An electron in a tetragonal nanocrystal with 16 facets

In nm, the crystal is cut out by x + y + z ≤ 8 and x + y + 2z ≤ 13, with their images under all sign changes and the exchange of x and y. Bound the lowest eigenvalue λ of the continuum −∇² with hard walls, and the confinement energy 38.1λ/m meV for an effective mass of m = 0.067 electron masses.

Bounds are rounded outwards (lower ones down, upper ones up). Gaps, percentages and energies in meV come from the printed bounds.

facet | copies | corners | area | distance from (0, 0, 0) | copies×area/distance
x + y + z = 8 | 8 | (8, 0, 0), (0, 8, 0), (0, 3, 5), (3, 0, 5) | 55√3/2 | 8√3/3 | 165/2
x + y + 2z = 13 | 8 | (0, 0, 13/2), (3, 0, 5), (0, 3, 5) | 9√6/4 | 13√6/6 | 108/13

The volume is 1760/3 + 78 = 1994/3, and a ball of that volume has a lower level (Faber–Krahn), so λ ≥ 0.3367. A trial state that is constant on scaled copies of the surface gives λ ≤ π²Σ(area/distance)/(3×volume) ≈ π²×90.808/(3×664.67), at most 0.4495.

The section at height z or −z has the area S = 128 − 32z + 2z² for 0 ≤ z ≤ 5 and 338 − 104z + 8z² for 5 ≤ z ≤ 13/2. By Faber–Krahn in the plane it costs at least V = (2.4048255…)²π/S, so the lowest level of −f″ + Vf is a lower bound. With each slab's least V, integrate −f″ + Vf = 0.299f downwards from f(13/2) = 0:

down to z | largest S | V ≥ | −f′/f
6.4 | 0.08000 | 227 | 16.6
6 | 2.000 | 9.08 | 3.38
5.6 | 6.480 | 2.80 | 1.94
5.2 | 13.52 | 1.34 | 1.35
4.8 | 20.48 | 0.887 | 1.03
4.4 | 25.92 | 0.700 | 0.848
4 | 32.00 | 0.567 | 0.715
3.6 | 38.72 | 0.469 | 0.609
3.2 | 46.08 | 0.394 | 0.521
2.8 | 54.08 | 0.335 | 0.443
2.4 | 62.72 | 0.289 | 0.373
2 | 72.00 | 0.252 | 0.308
1.6 | 81.92 | 0.221 | 0.246
1.2 | 92.48 | 0.196 | 0.186
0.8 | 103.7 | 0.175 | 0.127
0.4 | 115.5 | 0.157 | 0.066
0 | 128.0 | 0.141 | 0.0025

With no node and f still growing at the middle, λ ≥ 0.299. Among states even under x → −x, y → −y and z → −z, Liu's Crouzeix–Raviart bound (9744 faces) puts the first two levels above 0.352 and 0.944. Given the second, Lehmann–Goerisch turns each Ritz upper bound into a lower one, here with polynomials on 36 tetrahedra:

degree | functions | lower | upper | gap/upper | time
2 | 62 | 0.3677 | 0.3742 | 1.7% | 10 ms
3 | 192 | 0.37007 | 0.37026 | 0.051% | 20 ms
4 | 436 | 0.370139 | 0.370172 | 0.0089% | 40 ms
6 | 1410 | 0.3701542 | 0.3701591 | 0.0013% | 0.2 s

With 0.3701542 ≤ λ ≤ 0.3701591, the energy is 210.490 to 210.494 meV, of which Faber–Krahn proves 91% and the slices 81%. The lowest level that is odd under x → −x lies in [0.742258, 0.742336], by the same method, so it is 211.59 to 211.65 meV higher. The lowest level that is odd under z → −z lies in [0.75282, 0.75307], by the same method, so it is 217.60 to 217.75 meV higher.